A quantum dot of six unit cubes in two layers

Layer 1:
· · · ·
A B C D

Layer 2:
· E · ·
· F · ·

Layers are stacked along z, with x to the right and y up the page. Bound the lowest eigenvalue λ of the continuum −∇² in the union of A to F, with ψ = 0 on its surface. Which shared faces matter most to the lower bound?

Bounds are rounded outwards (lower ones down, upper ones up). Gaps and losses come from the printed bounds.

Enlarging the dot lowers λ, so the enclosing 4×2×2 box gives λ ≥ π²(1/16 + 1/4 + 1/4) ≥ 5.551. The ball of the same volume 6, with a radius just under 1.1273, lies lower too (Faber–Krahn), so λ ≥ π²/1.1273² ≥ 7.766. Along a wall-to-wall chord of length ℓ, the kinetic energy is at least π²/ℓ² per unit probability. Summed over the axis-parallel chords through a point, 1/ℓ² is 1/16 + 1/4 + 1 = 21/16 in B; 1/4 + 1/4 + 1 = 3/2 in F; 1/16 + 1 + 1 = 33/16 in A, C and D; 1/4 + 1 + 1 = 9/4 in E. So λ ≥ 21π²/16 ≥ 12.95.

A plane section, which costs at least its own lowest level (certified separately), can replace two of the chords. Each cube then pays for its section and for the chord normal to it.

normal | sections and their lower bounds | a cheapest cube | λ ≥
x | BEF 9.58; A, C, D 19.73 | B: 9.58 + π²/16 | 10.19
y | ABCDF 8.03; E 19.73 | F: 8.03 + π²/4 | 10.49
z | ABCD 10.48; EF 12.33 | B: 10.48 + π²/4 | 12.94

The inscribed 4×1×1 box ABCD gives λ ≤ 33π²/16 ≤ 20.36. A better trial state mixes the normalized ground states of three boxes, each extended by zero: u₁ on ABCD (4×1×1, level 20.36), u₂ on BF (1×1×2, level 22.21) and u₃ on EF (1×2×1, level 22.21). Where they overlap, (∫uᵢuⱼ, ∫∇uᵢ·∇uⱼ) is (0.347, 4.51) for u₁u₂; (0.360, 5.34) for u₂u₃. These are rounded to the safe side, and ψ = 10u₁ + 7u₂ + 3u₃ has ∫ψ² ≥ 221.7 and ∫|∇ψ|² ≤ 4179.86, so λ ≤ 18.86.

Hersch's method gives each shared face its own number p, and adds p∫ψ² over that face to the energy on one side and −p∫ψ² on the other, which changes nothing in total. Each cube then separates into intervals with these Robin coefficients at their ends (∞ at walls), and λ is at least the lowest cube's level. The table gives each interval's two coefficients and its ground state, with rounded constants and coordinates measured within the cube, and adds up the exact levels, each rounded down.

cube | x ends: ground state | y | z | level ≥
A | (∞, −1.9): sinh(1.80x) | (∞, ∞): sin(πy) | (∞, ∞): sin(πz) | −3.24 + 9.86 + 9.86 = 16.48
B | (1.9, 1.9): cos(1.69x − 0.84) | (∞, ∞): sin(πy) | (∞, 0.6): sin(1.88z) | 2.85 + 9.86 + 3.53 = 16.24
C | (−1.9, 1.9): exp(−1.9x) | (∞, ∞): sin(πy) | (∞, ∞): sin(πz) | −3.61 + 9.86 + 9.86 = 16.11
D | (−1.9, ∞): sinh(1.80(1−x)) | (∞, ∞): sin(πy) | (∞, ∞): sin(πz) | −3.24 + 9.86 + 9.86 = 16.48
E | (∞, ∞): sin(πx) | (−1.9, ∞): sinh(1.80(1−y)) | (∞, ∞): sin(πz) | 9.86 − 3.24 + 9.86 = 16.48
F | (∞, ∞): sin(πx) | (∞, 1.9): sin(2.27y) | (−0.6, ∞): sin(1.05(1−z)) | 9.86 + 5.14 + 1.10 = 16.10

Hence λ ≥ 16.10, set by F, which beats the planes' 12.94. Subdividing tightens this. Each row below uses the optimal p on its grid for the lower bound, and Rayleigh–Ritz with piecewise triquadratic functions for the upper one. Graded parts grow as 1:3:5 from both ends.

parts per side | numbers p | functions | lower | upper | gap/upper | time
1 | 5 | 11 | 16.23 | 17.85 | 9.1% | 9 ms
2 equal | 92 | 207 | 16.51 | 17.59 | 6.1% | 30 ms
4 equal | 944 | 2303 | 16.94 | 17.44 | 2.9% | 0.2 s
4 graded | 944 | 2303 | 17.08 | 17.41 | 1.9% | 0.2 s
6 graded | 3420 | 8591 | 17.21 | 17.39 | 1.0% | 1.1 s

The undivided cubes give 16.23 with optimal p. Here one face at a time is held at p = 0, a plain Neumann cut, and the others are re-optimized.

face | size of its best p | λ ≥ | loss
E–F | 1.96 | 15.13 | 1.10
A–B | 1.96 | 15.21 | 1.02
B–C | 1.87 | 15.22 | 1.01
B–F | 0.58 | 15.41 | 0.82
C–D | 1.96 | 16.21 | 0.02